Onsager's lower bound for Bh¹²⁺

The bohrium ion Bh¹²⁺ has 95 electrons and a fixed nucleus, with H = Σᵢ(−½∇ᵢ² − 107/rᵢ) + W (continuum, nonrelativistic, atomic units), where W sums 1/rᵢⱼ over 4465 pairs. Bound its lowest energy E by replacing W with a one-electron potential.

Bounds are rounded outwards (lower ones down, upper ones up). Gaps and percentages come from the printed numbers.

The Hartree–Fock determinant [Xe] 4f¹⁴ 5d¹⁰ 5f¹⁴ 6s² 6p ²P° gives E ≤ −36694. Its repulsion, 13002, is a spherical Hartree energy of 13549 less X = 547 for exchange and self-interaction. Dropping W leaves hydrogenic shells with 2, 8, 18, 32 and 35 electrons, so E ≥ −107²(2/2 + 8/8 + 18/18 + 32/32 + 35/50) ≥ −53811.

Smear each electron into a unit cloud ∝ exp(−|x − xᵢ|²/s²). By Newton's theorem two clouds repel by at most 1/rᵢⱼ, and the 95 clouds minus any screening charge σ have positive Coulomb energy, a square that we drop. If σ is a sum of Gaussians with charges q and radii a,

W ≥ Σᵢu(rᵢ) − D,  u(r) = Σq erf(r/√(a² + s²))/r − 1/(√(2π)s),  D = ΣΣqq′/√(π(a² + a′²)).

The electrons are now independent, so E is at least the sum of the 95 lowest levels of −½∇² − 107/r + u, less D. One Gaussian, with q = 74.6, a = 0.19 and s = 0.049, makes u = 74.6 erf(r/√0.038501)/r − 1/(0.049√(2π)) and D = 74.6²/(0.19√(2π)) ≤ 11685.15. Sturm counts bound the levels from below, per electron: 1s² −5304.62, 2s² −1023.41, 2p⁶ −1019.74, 3s² −274.49, 3p⁶ −267.80, 3d¹⁰ −253.60, 4s² −89.22, 4p⁶ −83.53, 4d¹⁰ −71.26, 4f¹⁴ −50.14, 5s² −48.65, 5p⁶ −46.24, 5d¹⁰ −41.45, 5f¹⁴ −34.25, 6s² −32.78, 6p −31.57, so E ≥ −26926.33 − 11685.15 ≥ −38612.

Mean radii run from 0.014 to 1.3, so let each electron take, at each r, the allowed s that makes u largest. Each row refits the parameters (the first four rows start from the later ones), and its gap is measured from −36694.

Gaussians in σ | total charge | allowed widths | E ≥ | gap | gap/X | seconds
1 | 74.6 | 0.049 | −38612 | 1918 | 3.51 | 0.6
5 | 94.63 | 0.038 | −37843 | 1149 | 2.10 | 0.6
4 | 94.5 | 0.023, 0.08 | −37439 | 745 | 1.36 | 0.7
5 | 94.6 | 0.018, 0.046, 0.13 | −37335 | 641 | 1.17 | 0.6
1 | 73.4 | all | −38277 | 1583 | 2.89 | 0.4
2 | 87.3 | all | −37374 | 680 | 1.24 | 0.5
3 | 93.4 | all | −37245 | 551 | 1.01 | 1
4 | 94.4 | all | −37228 | 534 | 0.976 | 2
5 | 94.6 | all | −37227 | 533 | 0.974 | 2

Of the first row's gap, more Gaussians alone remove 40%, free widths alone 17%, and both 72%.

With the single width 0.038, (q, a) = (0.73, 0.036), (4.7, 0.047), (13, 0.083), (34.9, 0.2), (41.3, 0.6) gives D ≤ 12874.87 and, per electron, the lower bounds 1s² −5204.42, 2s² −957.12, 2p⁶ −944.54, 3s² −261.11, 3p⁶ −250.39, 3d¹⁰ −226.22, 4s² −82.14, 4p⁶ −76.37, 4d¹⁰ −64.33, 4f¹⁴ −46.37, 5s² −31.24, 5p⁶ −28.72, 5d¹⁰ −23.86, 6s² −18.27, 5f¹⁴ −17.73, 6p −17.44, so E ≥ −24967.66 − 12874.87 ≥ −37843.

The last row's (q, a) = (1.5, 0.013), (5.4, 0.036), (13.9, 0.088), (33.5, 0.21), (40.3, 0.59) gives D ≤ 13450.57 (the unrounded sum of self-energies near 69.0, 323, 876, 2132, 1098 and cross terms near 239, 264, 269, 116, 891, 958, 415, 2308, 1060, 2432). At a few radii, with one term for each Gaussian and the smeared electron's self-energy last, adding the terms as rounded:

r | best s | u(r) | screened charge 107 − ru
0.01 | 0.010 | 92 + 159 + 176 + 180 + 77 − 40 = 644 | 100.6
0.03 | 0.016 | 48 + 129 + 169 + 178 + 77 − 25 = 576 | 89.7
0.1 | 0.034 | 15.0 + 53.8 + 120.4 + 165.4 + 76.2 − 11.7 = 419.1 | 65.1
0.3 | 0.081 | 5.0 + 18.0 + 46.3 + 105.0 + 70.4 − 4.9 = 239.8 | 35.1
1 | 0.29 | 1.50 + 5.40 + 13.90 + 33.50 + 39.03 − 1.38 = 91.95 | 15.1
3 | 1.2 | 0.50 + 1.80 + 4.63 + 11.16 + 13.41 − 0.33 = 31.17 | 13.5

Its lowest levels, beside those of the bare nucleus:

subshell | electrons | −107²/2n² | level ≥ | running sum
1s | 2 | −5725 | −5094.94 | −10189.88
2s | 2 | −1431 | −923.46 | −12036.80
2p | 6 | −1431 | −900.36 | −17438.96
3s | 2 | −636 | −252.18 | −17943.32
3p | 6 | −636 | −240.03 | −19383.50
3d | 10 | −636 | −216.74 | −21550.90
4s | 2 | −358 | −75.35 | −21701.60
4p | 6 | −358 | −69.32 | −22117.52
4d | 10 | −358 | −57.80 | −22695.52
4f | 14 | −358 | −41.51 | −23276.66
5s | 2 | −229 | −23.52 | −23323.70
5p | 6 | −229 | −20.89 | −23449.04
5d | 10 | −229 | −16.07 | −23609.74
5f | 14 | −229 | −9.92 | −23748.62
6s | 2 | −159 | −9.33 | −23767.28
6p | 1 | −159 | −8.37 | −23775.65

So E ≥ −23775.65 − 13450.57 ≥ −37227, and the gap of 533 is 1.5% of the upper bound's size and 4.1% of the repulsion. Deleting each Gaussian in turn, without refitting, costs 69, 420, 1312, 3067 and 1289.

Evaluating each step in the determinant splits the gap (uncertified):

source | first row | last row
smearing | 748 | 231
square: clouds about their spherical mean | 434 | 296
square: that mean minus σ | 636 | 2
the rest: orbital relaxation, mesh and rounding | 100 | 4

The hole energy, u minus the potential of σ, stands in for exchange. Per electron:

orbital | ⟨r⟩ | s there | exchange | hole energy | ratio
1s | 0.014 | 0.011 | −37.8 | −57.6 | 1.5
2s | 0.059 | 0.024 | −16.1 | −27.8 | 1.7
2p | 0.049 | 0.021 | −16.0 | −30.8 | 1.9
3s | 0.14 | 0.043 | −8.49 | −15.3 | 1.8
3p | 0.14 | 0.043 | −8.36 | −16.2 | 1.9
3d | 0.12 | 0.038 | −8.25 | −17.1 | 2.1
4s | 0.30 | 0.081 | −4.66 | −8.53 | 1.8
4p | 0.30 | 0.081 | −4.50 | −8.70 | 1.9
4d | 0.29 | 0.079 | −4.25 | −8.83 | 2.1
4f | 0.27 | 0.074 | −3.90 | −8.93 | 2.3
5s | 0.59 | 0.16 | −2.39 | −4.43 | 1.9
5p | 0.61 | 0.17 | −2.24 | −4.34 | 1.9
5d | 0.65 | 0.18 | −1.95 | −4.09 | 2.1
5f | 0.75 | 0.20 | −1.43 | −3.48 | 2.4
6s | 1.2 | 0.38 | −0.687 | −1.90 | 2.8
6p | 1.3 | 0.43 | −0.673 | −1.77 | 2.6

Summed over the determinant's electrons, hole energies overshoot exchange by 40, 112, 149, 149, 67 and 3.5 in shells n = 1, 2, 3, 4, 5 and 6. The gap is 69 times the 6p orbital's binding energy, 7.78, far too coarse for ionization energies.